Freezing one spin at a time: a lower bound for a seven-site cluster with 13 bonds in the attractive Hubbard model

The seven sites have one orbital each, and the 13 bonds are 1–2–3–4–5–6, 1–3, 1–4, 2–4, 2–5, 2–6, 2–7, 3–7 and 4–6. The Hamiltonian is H = −t Σ hᵢⱼ + U Σ nᵢ↑nᵢ↓, where hᵢⱼ = Σσ (c†ᵢσ cⱼσ + h.c.) hops along a bond. Here t = 1 and U = −2, so energies are in units of t.

We bound E₀, the lowest energy of this finite lattice model with four electrons, from below using only 7×7 matrices.

Bounds are rounded outwards (lower ones down, upper ones up), unless marked “about”. Gaps and percentages come from the printed numbers.

The one-electron levels are −4.023, −1.235, −0.261, 1 (twice), 1.649 and 1.871, so four free electrons close a shell below a gap of 0.974. Minimizing the one-body part and the interaction separately gives about −14.52. From above, the best determinant found gives −11.7487 and a Lanczos vector of spin 0 over 441 determinants gives E₀ ≤ −12.0005, a correlation energy of 0.2518.

Every multiplet has a state with two electrons of each spin. Write H = H↑ + H↓, where H↑ has the up spins' one-body terms and half of the interaction. The down electrons don't move in H↑ (a Falicov–Kimball model), so its minimum is found by freezing them on two sites, lowering those by 1, and filling the lowest two levels. H↓ has the same minimum. There are 21 patterns, in 16 symmetry classes, and all were bounded in interval arithmetic in <0.01 s. These are the lowest eight and the highest two. A bond is cut if just one of its ends holds a frozen electron.

frozen on | equivalent patterns | bonds cut | moving electrons there | energy ≥
{3, 5} | 2 | 7 | 1.01 | −6.1284
{5, 6} | 1 | 4 | 0.81 | −6.0220
{2, 5} | 2 | 7 | 0.87 | −5.9975
{3, 4} | 1 | 7 | 0.87 | −5.9953
{2, 3} | 1 | 8 | 0.85 | −5.9945
{1, 5} | 2 | 6 | 0.92 | −5.9926
{5, 7} | 2 | 5 | 0.89 | −5.9882
{3, 7} | 1 | 4 | 0.82 | −5.9715
{2, 4} | 1 | 9 | 0.64 | −5.8231
{1, 7} | 1 | 5 | 0.65 | −5.7800

With {3, 5} frozen, the filled levels are −4.313 and −1.815, and the next is −0.290. Before rounding, the filled levels add up to the table's first energy, so E₀ ≥ 2×(−6.1284) = −12.2568. That closes 90% of the distance from −14.52 to the upper bound and leaves 102% of the correlation energy.

Nothing yet makes the frozen and the moving electrons share one density, as the two spins do at Sᶻ = 0 in any multiplet. Adding Σ wᵢ(nᵢ↑ − nᵢ↓) to H↑ and subtracting it from H↓ leaves H unchanged, and keeps the halves mirror images. A moving electron now pays wᵢ and a frozen one −wᵢ. The table gives mean densities per spin and site for the pattern above, each rounded on its own, and tuned values of w, with w₁ = 0.

equivalent sites | frozen | moving | trial state | w
1 | 0 | 0.16 | 0.19 | 0
2 | 0 | 0.23 | 0.26 | −0.02
3 | 1 | 0.50 | 0.41 | −0.17
4 | 0 | 0.21 | 0.23 | −0.02
5, 6 | 1/2 | 0.38 | 0.36 | −0.16
7 | 0 | 0.14 | 0.20 | −0.08

lowest patterns now | bonds cut | filled levels' sum ≥ | Σw over the pattern | energy ≥
{3, 5} | 7 | −6.3559 | −0.33 | −6.0259
{1, 5} | 6 | −6.1855 | −0.16 | −6.0255
{4, 7} | 7 | −6.1238 | −0.1 | −6.0238
{2, 5} | 7 | −6.2038 | −0.18 | −6.0238
{2, 3} | 8 | −6.2107 | −0.19 | −6.0207
{3, 4} | 7 | −6.2073 | −0.19 | −6.0173

So E₀ ≥ 2×(−6.0259) = −12.0518, and the gap shrinks by 80%, to 20% of the correlation energy. For other U and electron numbers N the same steps give:

U | N | a lowest pattern at w = 0 | bonds cut | E₀ ≥ | with tuned w | E₀ ≤ (determinant)
−4 | 4 | {3, 5} | 7 | −14.521 | −14.241 | −13.142
0.5 | 4 | {1, 7} | 5 | −10.317 | −10.245 | −10.217
2 | 4 | {4, 7} | 7 | −9.824 | −9.581 | −9.328
4 | 4 | {4, 7} | 7 | −9.381 | −9.000 | −8.275
8 | 4 | {4, 7} | 7 | −8.815 | −8.399 | −6.886
16 | 4 | {4, 7} | 7 | −8.233 | −7.928 | −5.428
−2 | 2 | {2} | 6 | −8.649 | −8.473 | −8.404
−2 | 6 | {1, 5, 7} | 8 | −14.633 | −14.283 | −13.953
−2 | 8 | {1, 5, 6, 7} | 9 | −15.273 | −14.928 | −14.546
−2 | 10 | {1, 3, 5, 6, 7} | 9 | −15.367 | −15.039 | −14.690